Casimir bounds for spins 1/2 on a pair of 5-rings joined by one bond

All 10 sites have spin s = 1/2. H = Σ J Sᵢ·Sⱼ over 11 bonds:
J = 4 on 3–4, 8–9
J = 3 on 1–2, 1–5, 1–6, 2–3, 4–5, 6–7, 6–10, 7–8, 9–10
Bound E₀, the lowest of its 1024 energies, by splitting H into solvable pieces.

Bounds are rounded outwards (lower ones down, upper ones up). Gaps, the slack and its shares come from the printed numbers.

If H is a sum of pieces, E₀ is at least the sum of their lowest eigenvalues. S(A) sums the spins on the sites A, so S(A)² = Σ s(s+1) + 2Σ Sᵢ·Sⱼ. Two such spins of sizes a and b, coupled to c (written a ⊗ b → c), have S(A)·S(B) = [c(c+1) − a(a+1) − b(b+1)]/2. Images are under the 8 symmetries generated by (7 10)(8 9), (2 5)(3 4) and (1 6)(2 7)(3 8)(4 9)(5 10).

Minimizing each bond, E₀ ≥ −9×3×(1/2)×(1/2 + 1) − 2×4×(1/2)×(1/2 + 1) = −26.25. That would need S₁·S(2,5,6) = −3×0.75 = −2.25, below its minimum −1.25.

A star is a site with some of its neighbours. A linear program shares the couplings among stars:
  1.5 S₁·S(2,5,6) ≥ −1.5×(1/2)×(3/2 + 1) = −1.875; likewise S₆·S(1,7,10)
  0.5 S₁·S(2,5) ≥ −0.5×(1/2)×(1 + 1) = −0.5; likewise S₆·S(7,10)
  S₂·S(1,3) ≥ −(1/2)×(1 + 1) = −1; likewise S₅·S(1,4), S₇·S(6,8) and S₁₀·S(6,9)
  2 S₃·S(2,4) ≥ −2×(1/2)×(1 + 1) = −2; likewise S₄·S(3,5), S₈·S(7,9) and S₉·S(8,10)
Pairs in several pieces get their full J: 1.5 + 1 + 0.5 = 3 on 1–2; 2×1.5 = 3 on 1–6; 2 + 1 = 3 on 2–3; 2×2 = 4 on 3–4 (and pairs equivalent by symmetry). So E₀ ≥ −2×1.875 − 2×0.5 − 4×1 − 4×2 = −16.75.

S(A)², S(B)² and S(A)·S(B) commute, so mixed pieces are solvable too, bonded or not:
  (29/20) S₁·S(2…6) + (1/4) S(2…6)² is least at 1/2 ⊗ 1/2 → 0: (29/20)×(−3/4) + (1/4)×(3/4) = −9/10 [2 images]
  −(1/2) S₁·S(7,8,9,10) + (1/8) S(7,8,9,10)² is least at 1/2 ⊗ 1 → 3/2: −(1/2)×(1/2) + (1/8)×2 = 0 [2 images]
  (11/40) S(1…5)² ≥ (11/40)×(1/2)×(3/2) = 33/160; likewise S(6…10)²
  (27/20) S(2,5)·S(3,4) + (27/20) S(3,4)² is least at 1 ⊗ 1 → 0: (27/20)×(−2) + (27/20)×2 = 0 [2 images]
  −(13/20) S₂·S(4,5) + (7/40) S(4,5)² is least at 1/2 ⊗ 0 → 1/2: −(13/20)×0 + (7/40)×0 = 0 [4 images]
  −2 S₃·S(1,5) + (1/2) S(1,5)² is least at 1/2 ⊗ 1 → 3/2: −2×(1/2) + (1/2)×2 = 0 [4 images]
  (1/10) S₁·S₆ ≥ −(1/10)×(1/2)×(1/2 + 1) = −3/40
Pairs in several pieces get their full J: 29/20 + 1 + 11/20 = 3 on 1–2; 29/20 + 11/20 − 2 = 0 on 1–3; 2×29/20 + 1/10 = 3 on 1–6; 1/2 − 1/2 = 0 on 1–7, 1–8; 27/20 + 11/20 + 1/2 + 7/20 + 1/4 = 3 on 2–3; 27/20 + 11/20 + 1/2 + 1/4 − 13/20 − 2 = 0 on 2–4; 11/20 + 1/2 + 1/4 − 2×13/20 = 0 on 2–5; 27/10 + 11/20 + 1/2 + 1/4 = 4 on 3–4 (and pairs equivalent by symmetry). Subtract the squares' s(s+1) terms, (341/20)×(3/4) = 1023/80. So E₀ ≥ −2×9/10 + 2×33/160 − 3/40 − 1023/80 = −57/4.

Any state's mean energy bounds E₀ from above. A collinear state with 2, 4, 6, 8 down frustrates 1–5, 9–10 and gives −2×1 − 7×0.75 + 2×0.75 = −5.75. In a coupled state Sᵢ acts as gᵢS(A) (projection theorem), with g = 1 at first. Joining A to B adds the energy K times the product S(A)·S(B), where K = Σ J gᵢgⱼ over the bonds between them:
  Align S(2,4) to 1: g = 1/2.
  Align S(3,5) to 1: g = 1/2.
  Align S(7,9) to 1: g = 1/2.
  Align S(8,10) to 1: g = 1/2.
  S₁ with S₆, 1/2 ⊗ 1/2 → 0: product (0 − 0.75 − 0.75)/2 = −0.75, K = 3, energy −2.25.
  S(2,4) with S(3,5), 1 ⊗ 1 → 0: product (0 − 2 − 2)/2 = −2, K = 2×3×(1/2)×(1/2) + 4×(1/2)×(1/2) = 2.5, energy −5.
  S(7,9) with S(8,10), 1 ⊗ 1 → 0: product (0 − 2 − 2)/2 = −2, K = 2×3×(1/2)×(1/2) + 4×(1/2)×(1/2) = 2.5, energy −5.
So E₀ ≤ −2.25 − 2×5 = −12.25, with S = 0.

method | certified E₀ | relative gap to −13.167
11 bonds | ≥ −26.250 | 99.4%
+ 16 stars | ≥ −16.750 | 27%
17 pieces as above | ≥ −14.250 | 8.2%
SDP, ⟨O†O⟩ ≥ 0 for O linear in the spins (12 moments, <0.1 s) | ≥ −21.733 | 65%
SDP, O quadratic (121 moments, <0.1 s) | ≥ −13.474 | 2.3%
collinear | ≤ −5.750 | 56%
coupled | ≤ −12.250 | 7.0%
diagonalization (blocks ≤ 90, <0.1 s) | −13.168 to −13.167 | 0

Uncertified ⟨Sᵢ·Sⱼ⟩, averaged over images, in the ground state (coupled state in brackets): −0.123 (0.000) on 1–2, −0.651 (−0.750) on 1–6, −0.647 (−0.500) on 2–3, −0.248 (−0.500) on 3–4. The last split's slack, −13.167 + 14.25 = 1.083, divides among its pieces by how far their means in that state (from unrounded correlations) exceed their minima:
piece | mean | minimum | share with images
−2 S₃·S(1,5) + 0.5 S(1,5)² | 0.093 | 0 | 34%
−0.65 S₂·S(4,5) + 0.175 S(4,5)² | 0.086 | 0 | 32%
1.35 S(2,5)·S(3,4) + 1.35 S(3,4)² | 0.072 | 0 | 13%
1.45 S₁·S(2…6) + 0.25 S(2…6)² | −0.830 | −0.9 | 13%
−0.5 S₁·S(7,8,9,10) + 0.125 S(7,8,9,10)² | 0.036 | 0 | 7%
0.1 S₁·S₆ | −0.0651 | −0.075 | 1%
0.275 S(1…5)² | 0.2063 | 33/160 | <0.5%

Diagonalization finds S = 0 for the ground state. It puts other total spins, led by 1, above −12.826, so at least 0.341 higher.